A renormalized lower bound for the spin-1 XY chain with biquadratic exchange

Each site n ∈ ℤ has a spin Sₙ of length 1 (ħ = 1), and

H = Σₙ [−SˣₙSˣₙ₊₁ − 0.75 SʸₙSʸₙ₊₁ − 0.5 (Sₙ·Sₙ₊₁)²].

Bound the ground-state energy per site, e, by consistent marginals that a matrix-product tensor compresses.

Bounds are rounded outwards (lower ones down, upper ones up). Gaps come from the printed numbers.

Take the matrix-product state with A(+) = [[−5, 3], [−3, 0]], A(0) = [[7, 0], [0, 3]] and A(−) = [[−5, −3], [3, 0]]. On the entries 11, 12, 22 of a symmetric M, its transfer map M → ΣAMAᵀ is [[99, 0, 18], [0, 3, 0], [18, 0, 9]], with leading eigenvalue 54 + 9√29 ≈ 102.47. Contracting with the fixed point [[0.839, 0], [0, 0.161]] (shown rounded) on both sides gives ⟨SˣₙSˣₙ₊₁⟩ = 0.90001, ⟨SʸₙSʸₙ₊₁⟩ = 0.18985 and ⟨(Sₙ·Sₙ₊₁)²⟩ = 1.03343, so e ≤ −1.5591. Bond dimension χ = 32 gives e ≤ −1.56227. The best product state found has −1.50000, which puts the correlation energy at about 0.06227. Gaps to −1.56227, in brackets below, are fractions of that.

Minimizing the energy over density matrices of a window whose left and right marginals agree gives e ≥ −1.844 on 2 sites (452%), −1.607 on 3 (72%), −1.584 on 4 (35%) and −1.5690 on 5 (11%), the last in 1 s.

Beyond four sites, keep only ω = (1⊗W⊗1)ρ(1⊗W⊗1)ᵀ, of side 9χ², where W sends the inner spins to the product of their matrices: ++ → [[16, −15], [15, −9]], +0 → [[−35, 9], [−21, 0]], +− → [[34, 15], [15, 9]], 0+ → [[−35, 21], [−9, 0]], 00 → [[49, 0], [0, 9]], 0− → [[−35, −21], [9, 0]], −+ → [[34, −15], [−15, 9]], −0 → [[−35, −9], [21, 0]], −− → [[16, 15], [−15, −9]], and so on. If R and L multiply in one more spin's matrix on the right and on the left, the next length's ω′ ⪰ 0 has tr_right ω′ = (1⊗R)ω(1⊗R)ᵀ and tr_left ω′ = (L⊗1)ω(L⊗1)ᵀ. The state is also averaged over the rotation by π about z and the rotation by π about x, which the four-site ρ must respect. The true state meets all these conditions whatever the tensor, so each entry below is a lower bound on e. A column ends when it stalls, closes the gap or grows costly.

sites | side of ρ | the tensor above | a χ = 3 tensor with energy −1.56181
6 | 729 | −1.5657 (5.5%), 0.1 s | −1.5653 (4.9%), 1 s
8 | 6561 | −1.5641 (2.9%), 0.2 s | −1.56306 (1.3%), 3 s
12 | 3¹² | −1.5639 (2.6%), 0.4 s | −1.56272 (0.72%), 6 s
16 | 3¹⁶ | −1.5639 (2.6%), 0.6 s | −1.56271 (0.71%), 9 s

Compression leaves a gap of 0.00044 at best in this table, 15 times smaller than the 0.00673 of five full sites. A random χ = 2 tensor gives −1.5698 (12%) on 12 sites. Altogether −1.56271 ≤ e ≤ −1.56227. The lower bound comes from the table's entry for 16 sites and χ = 3, and the upper from the state with χ = 32, by separate certificates that are not printed.

uncertified mean | optimum on 16 sites, χ = 3 | a trial state of large χ
SˣₙSˣₙ₊₁ | 0.9051 | 0.9087
SʸₙSʸₙ₊₁ | 0.1822 | 0.1783
(Sₙ·Sₙ₊₁)² | 1.0419 | 1.0397